Which solvable potential comes closest to the exponential-cosine screened Coulomb potential?

In the continuum in three dimensions, H = −½∇² + V(r) in atomic units, with V(r) = −e^(−0.5r) cos(0.5r)/r. With n radial nodes, bound the level (n = 0, ℓ = 0) by pointwise comparison with solvable potentials. Errors, in brackets, are relative to the binding energy.

Bounds are rounded outwards (lower ones down, upper ones up). Errors and the gap come from the printed numbers.

Let U be V plus the centrifugal term. If U − W ≥ c everywhere, min–max puts each level above c plus W's level, and U − W ≤ c puts it below. Each c is proved in interval arithmetic, for rounded parameters. Only some of the forms tried are listed. On each side the last is the best, leaving aside any that barely improves on a simpler one. Errors are measured from the middle of the node count's interval.

For n = 0, ℓ = 0, U = −e^(−0.5r) cos(0.5r)/r, and a validated node count gives −0.07769 < E < −0.07768.
- The Eckart form, W = ½[s(s − 1)α²/sinh²(αr) − bα coth(αr)], has the level ½[−b²/(2n + 2s)² − α²(n + s)²] if b > 2α(n + s)². With α = 0.62, s = 1 and b = 2.11: W = −0.6541 coth(0.62r) and U − W ≥ 0.65328, tightest at r ≈ 0.84 and 11. Adding ½[−(2.11/2)² − 0.62²] ≈ −0.74871 gives E ≥ −0.0955 (23%).
- The Coulomb form, W = ½[s(s − 1)/r² − b/r], has the level ½[−b²/(2n + 2s)²]. With s = 1 and b = 1.87: W = −0.935/r and U − W ≤ 0.40297, tightest at r ≈ 1.1. Adding ½[−(1.87/2)²] ≈ −0.43711 gives E ≤ −0.0341 (56%).
- Eckart, with α = 0.54, s = 1.01 and b = 2.08: W = 0.00147258/sinh²(0.54r) − 0.5616 coth(0.54r) and U − W ≤ 0.6078, tightest at r ≈ 1.9. Adding ½[−(2.08/2.02)² − 0.5454²] ≈ −0.67887 gives E ≤ −0.0710 (8.6%).
- From above, the search found no gain from moving s away from 1 in the Coulomb form.
The gap is 32%. This is how far the two best curves lie from U:
r | 0.32 | 0.76 | 1.6 | 3.1 | 5.5
probability inside r | 2% | 15% | 50% | 85% | 98%
Eckart, below | 0.0578 | 0.0005 | 0.0137 | 0.0280 | 0.0130
Eckart, above | 0.0033 | 0.0073 | 0.0008 | 0.0069 | 0.0325